Onsager's bound for 51 line charges in a round harmonic trap

51 classical line charges (or point vortices) move in a plane: 4 of kind A (charge q = 2, stiffness s = 1), 12 of kind B (charge q = 3, stiffness s = 2), 25 of kind C (charge q = 2, stiffness s = 3) and 10 of kind D (charge q = 1, stiffness s = 6). A pair at distance r has the energy −qq′ ln r, and the trap gives each particle qsρ²/2, where ρ is its distance from the centre. Enclose the lowest energy E₀.

Bounds are rounded outwards (lower ones down, upper ones up). Percentage gaps come from the printed bounds.

Onsager's idea is to smear each charge over a disc of radius a. By Newton's theorem that can only lower the repulsions, and it adds the self-energy q²(1/8 − ½ ln a). The result is a charged fluid, whose energy is convex in its density, so it can't lie below the fluid's equilibrium.

The fluid. A layer that encloses the charge y balances at ρ² = y/s, and adds (y/2)(1 − ln(y/s)) per unit charge, whose integral is y²(3/8 − ¼ ln(y/s)). Stiffer kinds lie inside, with empty gaps between them.
kind | y | ρ | energy
D | 0 to 10 | 0 to 1.291 | 24.7
C | 10 to 60 | 1.826 to 4.472 | −1353.6
B | 60 to 96 | 5.477 to 6.928 | −3752.2
A | 96 to 104 | 9.798 to 10.198 | −1442.2
The total is −6523.3.

Smearing also raises a particle's trap energy by (1/4)qsa². The two costs are least at a² = q/s, when the disc has the fluid's density, and then total q²(3/8 − ½ ln a). The table uses the unrounded a.
kind | a | cost each | cost in all
A | 1.4142 | 0.80685 | 3.2
B | 1.2247 | 2.4627 | 29.6
C | 0.8165 | 1.90547 | 47.6
D | 0.4082 | 0.82294 | 8.2
Subtracting 88.6 gives E₀ ≥ −6611.9.

The best of 300 numerical descents gives −6611.9 ≤ E₀ ≤ −6594.3. Its particles lie at these ρ:
kind | fluid | crystal | 2a | median distance to the nearest particle of any kind
A | 9.80–10.20 | 4 at 9.92 | 2.83 | 4.36
B | 5.48–6.93 | 12 at 6.15–6.25 | 2.45 | 2.42
C | 1.83–4.47 | 10 at 2.49–2.56, 15 at 3.78–3.87 | 1.63 | 1.43
D | 0.00–1.29 | 2 at 0.31, 8 at 0.92–0.99 | 0.82 | 0.68

Overlapping discs account for 0.5% of the gap (uncertified, from unrounded values): 38 CC pairs within 1.63, the closest at 1.34 (0.4%) and 13 DD pairs within 0.82, the closest at 0.61 (0.1%). The rest is the smeared crystal's energy above the fluid's. Relative to Σq² = 234, the gap is 7.5%. Other shapes, each at its best size, do no better:
smearing | lower bound | gap
hollow rings | −6623.2 | 12%
Gaussian clouds | −6616.4 | 9.4%
discs of one radius, 0.898 | −6623.5 | 12%